Weighted clusters for the SU(3) Heisenberg model on the kagome lattice with fully connected hexagons, J = (1, 1, 1)

SU(3) spins, each with three colours, sit on the infinite kagome lattice with fully connected hexagons. Its 2D cell has three sites (A1 to A3), and A2(0,−1) is A2 shifted by (0,−1) cells. Each cell's 15 bonds form three symmetry classes:
class 1, J₁ = 1: A1–A2, A1–A2(0,−1), A1–A3, A1–A3(1,−1), A2–A3, A2–A3(1,0) (making a connected net)
class 2, J₂ = 1: A1–A2(−1,0), A1–A2(1,−1), A1–A3(1,0), A1–A3(0,−1), A2–A3(0,1), A2–A3(1,−1) (second neighbours, making separate nets)
class 3, J₃ = 1: A1–A1(1,0), A2–A2(1,−1), A3–A3(0,1) (diameters of the hexagons, making chains)
H = Σ J Pᵢⱼ counts each bond once. Pᵢⱼ swaps two sites' colours. Bound the ground-state energy per site, e.

Bounds are rounded outwards (lower ones down, upper ones up), and a tiny safety margin can shift even round values. Gaps and percentages come from the printed numbers.

Let p₁, p₂, p₃ be the means of ⟨P⟩ over each class. Then e = 2p₁ + 2p₂ + p₃. The contents of Young diagrams with at most three rows show 4p₁ + 4p₂ + 2p₃ ≥ −2 on a ten-arm star. Multiplying by 0.5 gives e ≥ −1.0000.

Any state bounds e from above. These repeat a unit along the given cell vectors, perhaps with commuting or disjoint gates on top, so that interval arithmetic can evaluate them on the infinite lattice.
optimized unit | repeated by | e ≤
three unentangled spins | (1,0) (0,1) | 1 + 10⁻⁶
one 9-site cluster | (1,1) (1,−2) | 0.2032
one 9-site cluster joined by three 3-site gates | (1,1) (1,−2) | 0.2032

For Anderson's cluster bound, spread one cell's total couplings, 6 for p₁, 6 for p₂ and 3 for p₃, over the matching terms in a cluster, to make an operator W. Averaged over its symmetry copies, ⟨W⟩ = 3e in the ground state, so e ≥ λ/3 for its lowest eigenvalue λ. The weights can be tuned, and other terms added with weights that cancel over equivalent places, since neither changes that average. These are five of 38 clusters tried with tuned weights, each the best trade-off of bound and simplicity in its size range, except IV, picked as a weaker contrast:
I, a 5-site simplex: A1, A3, A1(−1,0), A2(−1,0), A3(0,−1)
II, a triangle with four of its 17 neighbours: A1, A2, A1(1,0), A3(1,0), A3(1,−1), A2(1,−1), A3(0,1)
III, a tetrahedron with five of its 19 neighbours: A1, A3, A1(−1,0), A2(−1,0), A1(−1,1), A2(0,−1), A3(0,−1), A2(−1,1), A3(−1,1)
IV, a class-2 triangle with six of its 18 neighbours: A1, A2(−1,0), A3(0,−1), A3, A1(−1,0), A2(0,−1), A1(1,0), A3(0,−2), A2(−2,1)
V, A1 with its ten neighbours: A1, A1(1,0), A1(−1,0), A2, A3, A2(0,−1), A3(1,−1), A2(−1,0), A3(1,0), A3(0,−1), A2(1,−1)

The table has certified lower bounds on e, with the number of free weights in brackets. The gap is from a row's best bound to the best trial state's energy, relative to 1.4635, that state's depth below the infinite-temperature energy 5/3.
cluster | sites | bonds by class | equal weights | tuned weights | added pair terms | added three-site terms | gap | seconds
I | 5 | 4+4+2 | −1.0001 | −1.0001 (3) | none free | −1.0001 (6) | 82% | 0.2
II | 7 | 6+7+3 | −0.9950 | −0.9474 (13) | none free | −0.9394 (30) | 78% | 0.5
III | 9 | 11+8+3 | −1.4265 | −0.8500 (10) | −0.8475 (12) | −0.7193 (28) | 63% | 2
IV | 9 | 6+6+6 | −1.4234 | −1.0001 (2) | none free | −1.0001 (5) | 82% | 0.5
V | 11 | 14+12+6 | −0.7510 | −0.3334 (7) | −0.3334 (9) | not run | 37% | 13
On V, tuned weights close 44% of the gap from −0.7510 and added pair terms none. The 7 sites of II beat the 9 of IV by 0.0607.

Number the sites of V from 1 to 11. Each row's terms share its weight evenly.
for | terms | equal weight | mean in a ground state of that W | tuned weight
p₁ | 1–4, 1–5, 1–6, 1–7 | 12/7 | 0.396 | 4
p₁ | 2–9, 2–11, 3–8, 3–10 | 12/7 | 0.411 | 1
p₁ | 4–5, 6–7 | 6/7 | −0.093 | 0
p₁ | 4–9, 5–8, 6–10, 7–11 | 12/7 | 0.436 | 1
p₂ | 1–8, 1–9, 1–10, 1–11 | 2 | −0.429 | 4
p₂ | 2–4, 2–7, 3–5, 3–6 | 2 | −0.873 | 1
p₂ | 4–7, 5–6 | 1 | −0.701 | 0.5
p₂ | 8–10, 9–11 | 1 | −0.894 | 0.5
p₃ | 1–2, 1–3 | 1 | 0.068 | 2
p₃ | 4–11, 5–10, 6–8, 7–9 | 2 | −0.086 | 1
Equal weights let p₁ be −0.093 on 4–5 but 0.436 on the equivalent 4–9. Tuning gives these two terms the weights 0 and 0.25, and both means become 0.131 in a mixture of the tuned W's lowest states. For the Young diagrams [4,4,3], [5,4,2], [5,5,1], [6,4,1], [5,3,3], W's lowest levels are −1.0000, −1.0000, −1.0000, −1.0000, −0.5000, and no other sector goes below the least of them. With these rounded weights, interval Cholesky factorization proves W ≥ −1.0001, so e ≥ −0.3334.

So −0.3334 ≤ e ≤ 0.2032, which is 0.7968 to 1.3334 below the unentangled state's 1.
uncertified mean | optimum of cluster V | best trial state | difference × coefficient in e
p₁ | 0.1201 | −0.1835 | −0.6072
p₂ | −0.2262 | 0.0891 | 0.6306
p₃ | −0.1211 | 0.3920 | 0.5131
The last column adds up to 0.5365, which differs from cluster V's gap of 0.5366 owing to rounding.

Retuning cluster III, without added terms, at other values of J₃ gives these bounds, beside its uncertified means:
J₃ | e ≥ | p₁ | p₂ | p₃
0.25 | −1.0836 | −0.33 | −0.34 | 0.99
0.5 | −0.8510 | −0.28 | −0.35 | 0.84
0.75 | −0.6826 | −0.15 | −0.30 | 0.30
1.25 | −1.0785 | 0.02 | 0.02 | −0.93
1.5 | −1.3143 | 0.03 | 0.03 | −0.95
2 | −1.7945 | 0.04 | 0.03 | −0.97